Density-matrix conditions for a seven-site cluster with 13 bonds in the Hubbard model

The seven sites have one orbital each, and the 13 bonds are 1–2–…–7, 1–7, 2–5, 2–6, 3–7, 4–6, 4–7 and 5–7. The Hamiltonian is H = −t Σ hᵢⱼ + U Σ nᵢ↑nᵢ↓, where hᵢⱼ = Σσ (c†ᵢσ cⱼσ + h.c.) hops along a bond. Here t = 1 and U = 8, so energies are in units of t.

We bound E₀, the lowest energy of this finite lattice model with eight electrons and any spin, by minimizing ⟨H⟩ under conditions that every two-electron density matrix obeys. The dual solutions are verified in interval arithmetic.

Bounds are rounded outwards (lower ones down, upper ones up). Gaps, gains and their percentages come from the printed numbers.

The one-electron levels are −3.895, −0.732, −0.397, 0, 1, 1.292 and 2.732, so eight free electrons close a shell below a gap of 1.000. The best determinant found, with Sᶻ = 1, gives E₀ ≤ 3.629 and a Lanczos vector of spin 1 over 1225 determinants gives E₀ ≤ 3.239, a correlation energy of 0.390.

Averaged over spin rotations and the symmetry (5↔6), the one- and two-electron density matrices have 437 distinct entries, which fix ⟨H⟩ and are tied by ⟨Σnᵢ⟩ = 8 and ⟨c†c(Σnᵢ − 8)⟩ = 0. Condition D asks for ⟨A†A⟩ ≥ 0 for every combination A of products cc, which gives blocks of 28 singlet and 21 triplet pairs. Alone, it lets all 28 electron pairs take the ground state of two electrons with the one-body terms divided by 7. That energy is at least −0.9371 for a singlet and −0.6611 for a triplet, so E₀ ≥ 28×(−0.9371) = −26.2388. This puts 7.01 electrons in one orbital.

Q does the same for c†c†, and G for c†c less a constant, with 49 charge and 49 spin operators. T1 and T2 ask for ⟨A†A + AA†⟩ ≥ 0 with A made of ccc or of c†cc, in which three-electron terms cancel; T2 has 343 spin-½ and 147 spin-3/2 operators. Symmetry splits the blocks further.

conditions | largest block | seconds | E₀ ≥ | gap/correlation energy
DQ | 22 | 0.2 | 1.044 | 563%
DG | 37 | 0.3 | 0.917 | 595%
DQG | 37 | 0.3 | 2.170 | 274%
DQG + T1 | 76 | 0.6 | 2.571 | 171%
DQG + T2 terms within a bond | 63 | 0.4 | 2.210 | 264%
DQG + T2 terms on any two sites | 99 | 0.6 | 2.378 | 221%
DQG + T1 + T2 | 234 | 5.1 | 2.770 | 120%

The optima found violate the missing conditions by these lowest eigenvalues, for A with a unit vector of coefficients over distinct products of spin orbitals.

optimum | Q (singlet, triplet) | G (charge, spin) | T1 (spin ½, 3/2) | T2 (spin ½, 3/2)
D | −2.7, −2.7 | −3.6, −21 | −2.8, −2.8 | −21, −21
DQ | imposed | −0.36, −0.49 | −0.17, −0.13 | −0.54, −0.55
DG | −0.15, −0.026 | imposed | −0.16, −0.036 | −0.23, −0.11
DQG | imposed | imposed | −0.083, −0.042 | −0.12, −0.081
DQG + T1 | imposed | imposed | imposed | −0.041, −0.055

A most violated T2 operator at the DQG optimum has 1%, 74% and 25% of its weight on one, two and three sites. Of the 0.600 that T1 and T2 gain together, T1 alone brings 67% and T2 within bonds 7%. Taking one block out of DQG lowers its unrounded bound by 1.214 for Q's singlets, 0.328 for G's spin block, 0.098 for D's singlets, 0.078 for G's charge block and 0.017 for Q's triplets, and by under 0.001 for D's triplets. Some of the uncertified optimal moments compare with the symmetry-averaged trial state's as follows.

moment | DQ | DQG | all five | trial state
⟨n₁⟩ | 1.151 | 1.127 | 1.121 | 1.058
⟨n₂⟩ | 1.196 | 1.178 | 1.162 | 1.048
⟨n₃⟩ | 1.169 | 1.124 | 1.130 | 1.121
⟨n₄⟩ | 1.130 | 1.145 | 1.150 | 1.169
⟨n₅⟩ | 1.106 | 1.136 | 1.145 | 1.233
⟨n₁↑n₁↓⟩ | 0.158 | 0.140 | 0.139 | 0.080
⟨n₂↑n₂↓⟩ | 0.203 | 0.194 | 0.188 | 0.085
⟨n₃↑n₃↓⟩ | 0.176 | 0.136 | 0.146 | 0.139
⟨n₄↑n₄↓⟩ | 0.144 | 0.163 | 0.173 | 0.190
⟨n₅↑n₅↓⟩ | 0.118 | 0.147 | 0.160 | 0.239
⟨h₁₂⟩ | 0.695 | 0.638 | 0.592 | 0.611
⟨h₁₇⟩ | 1.054 | 0.746 | 0.714 | 0.549
⟨h₂₃⟩ | 0.724 | 0.528 | 0.512 | 0.507
⟨h₂₅⟩ | 0.536 | 0.540 | 0.494 | 0.273
⟨h₃₄⟩ | 0.883 | 0.633 | 0.567 | 0.555
⟨S₁·S₂⟩ | −0.261 | −0.188 | −0.180 | −0.400
⟨S₁·S₇⟩ | −0.676 | −0.294 | −0.289 | −0.266
⟨S₂·S₃⟩ | −0.278 | −0.132 | −0.149 | −0.274
⟨S₂·S₅⟩ | −0.143 | −0.130 | −0.123 | 0.118
natural occupation 3 | 1.741 | 1.522 | 1.452 | 1.357
natural occupation 4 | 1.442 | 1.225 | 1.227 | 1.015
natural occupation 5 | 0.691 | 0.877 | 0.917 | 1.000
natural occupation 6 | 0.259 | 0.553 | 0.604 | 0.671

As the electron number N varies, the first three rungs give these lower bounds.

N | best determinant | trial spin | E₀ ≤ | DQ | DG | DQG | last gap/correlation energy
4 | −6.289 | 0 | −7.237 | −8.222 | −7.580 | −7.566 | 35%
5 | −5.664 | 1/2 | −6.711 | −8.187 | −7.348 | −7.301 | 56%
6 | −4.099 | 0 | −5.247 | −7.476 | −6.253 | −6.192 | 82%
7 | −2.513 | 1/2 | −2.913 | −4.923 | −3.711 | −3.578 | 166%
8 | 3.629 | 1 | 3.239 | 1.044 | 0.917 | 2.170 | 274%
9 | 10.602 | 1/2 | 9.842 | 8.543 | 6.894 | 9.354 | 64%
10 | 18.302 | 1 | 17.543 | 16.882 | 14.140 | 17.374 | 22%